Band bottom of a tetragonal array of antidots with space group P4̄

A particle in the infinite continuum has H = −∇²/(4π²) + V. The cell is spanned by perpendicular vectors of lengths 1, 1 and 0.8. With centres in fractional coordinates, V = 1 in balls of radius 0.08 centred at (0.15, 0.2, 0.2), (0.2, 0.85, 0.8), (0.8, 0.15, 0.8) and (0.85, 0.8, 0.2); V = 0.5 in balls of radius 0.11 centred at (0, 1/2, 3/4) and (1/2, 0, 1/4); and V = 0 elsewhere. Bound its least energy E₀.

Bounds are rounded outwards (lower ones down, upper ones up), and each term in a sum's upper bound is rounded up. Percentage widths come from the printed numbers.

The balls fill f = 4×(4π/3)×0.08³/0.8 ≈ 0.010723 and 2×(4π/3)×0.11³/0.8 ≈ 0.0139382 of the cell. So ⟨V⟩ ≈ 0.017692, its variance is σ² ≈ 0.013895, and 0 ≤ E₀ ≤ 0.01770. Wave vectors are listed in the reciprocal basis, so exp(2πi G·r) is periodic for integers G = (h, j, l), and |G|² = h² + j² + 1.5625l². The ground state is periodic, and every wave but the constant has kinetic energy t = |G|² ≥ 1. Temple's bound is ⟨V⟩ − σ²/(1 − ⟨V⟩) ≥ 0.0035. Capping all those t at 1 lowers H to 1 + V minus the projector on the constant. So E is a lower bound if 1 + V − E is positive, with harmonic mean at least 1. At E = 0.01006 that mean is 1/(0.010723/1.98994 + 0.0139382/1.48994 + 0.9753388/0.98994) ≈ 1.000006.

The Fourier coefficients are V(G) = Σ V f F S, where F = 3(sin x − x cos x)/x³ at x = 2π|G| × radius, and S is the mean of exp(−2πi G·r) over the centres. Let w sum |V(G)|² over a set of equivalent G, so that by Parseval the w total σ². Off the constant, H ≥ t, so by the Schur complement any E below 1 with Σ w/(t − E) ≤ ⟨V⟩ − E is a lower bound. Try E = 0.01498, with F and w calculated from unrounded values:

G | count | t | x | F | S | w | w/(t − 0.01498) ≤
(1, 0, 0) | 4 | 1 | 0.50, 0.69 | 0.975, 0.953 | 0.448, 0 | 8.79×10⁻⁵ | 0.000090
(0, 0, 1) | 2 | 1.5625 | 0.63, 0.86 | 0.961, 0.927 | 0.309, 0 | 2.03×10⁻⁵ | 0.000014
(1, 1, 0) | 4 | 2 | 0.71, 0.98 | 0.950, 0.908 | 0.182, −1 | 8.01×10⁻⁵ | 0.000041
(1, 0, 1) | 8 | 2.5625 | 0.80, 1.11 | 0.937, 0.883 | 0.139 − 0.133i, i | 0.0002014 | 0.000080
(1, 1, 1) | 8 | 3.5625 | 0.95, 1.30 | 0.913, 0.840 | 0.056 + 0.732i, 0 | 0.000413 | 0.000117
(2, 0, 0) | 4 | 4 | 1.01, 1.38 | 0.903, 0.822 | −0.559, 1 | 3.97×10⁻⁷ | 0.000001
(2, 1, 0) | 4 | 5 | 1.12, 1.55 | 0.879, 0.781 | −0.5, 0 | 8.89×10⁻⁵ | 0.000018
(1, 2, 0) | 4 | 5 | 1.12, 1.55 | 0.879, 0.781 | −0.071, 0 | 1.79×10⁻⁶ | 0.000001

The remaining 0.0130, or 94% of σ², has t ≥ 5.5625 and adds at most 0.002344. The total, 0.002706, is under ⟨V⟩ − E ≥ 0.002712, so E₀ ≥ 0.01498, which beats 0.01006.

Now keep all waves below t = Λ, and write [g] for a function's matrix in them. Schur's bound subtracts ([V²] − [V]²)/(Λ − E) from [V]. Capping the kinetic energy at Λ replaces [V] by [1/(Λ + V − E)]⁻¹ − Λ + E, since a positive g is at least [1/g]⁻¹. Either way, E is a lower bound if t plus that matrix has no eigenvalue below E.

waves | Λ | Ritz (upper) | Schur | capped | width/(⟨V⟩ − E₀) | time
1 | 1 | 0.0177 | 0.0037 | 0.0100 | 753% | 3 ms
19 | 3.56 | 0.0175 | 0.0137 | 0.0144 | 303% | 5 ms
47 | 6.25 | 0.0174 | 0.0153 | 0.0155 | 186% | 8 ms
153 | 13 | 0.01692 | 0.01624 | 0.01627 | 64% | 59 ms
395 | 24.25 | 0.01675 | 0.01651 | 0.01651 | 23% | 0.7 s
1011 | 45 | 0.016670 | 0.016597 | 0.016598 | 7.0% | 9.6 s

So 0.016598 ≤ E₀ ≤ 0.016670. The table's percentages take ⟨V⟩ − E₀ as 0.001022. From 153 waves on, the width falls about as Λ^−1.8. The Ritz state has kinetic energy 0.00096, and 0.94% and 1.3% of its weight in the two sets of balls, which fill 1.1% and 1.4%.

Second-order perturbation theory has Σw/t ≈ 0.000088 + 0.000013 + 0.000040 + 0.000079 + 0.000116 + 1×10⁻⁷ + 0.000018 + 4×10⁻⁷, plus at most 0.002338. Its energy, in [0.01499, 0.01734], isn't placed on either side of E₀ by these bounds.

At other strengths:

V scaled by | ⟨V⟩ | capped, one wave | E₀ from 395 waves
−1 | −0.01769 | −0.10943 | [−0.01904, −0.01875]
0.25 | 0.00442 | 0.00370 | [0.004346, 0.004362]
1 | 0.01769 | 0.01006 | [0.01651, 0.01675]
4 | 0.07077 | 0.01795 | [0.0550, 0.0576]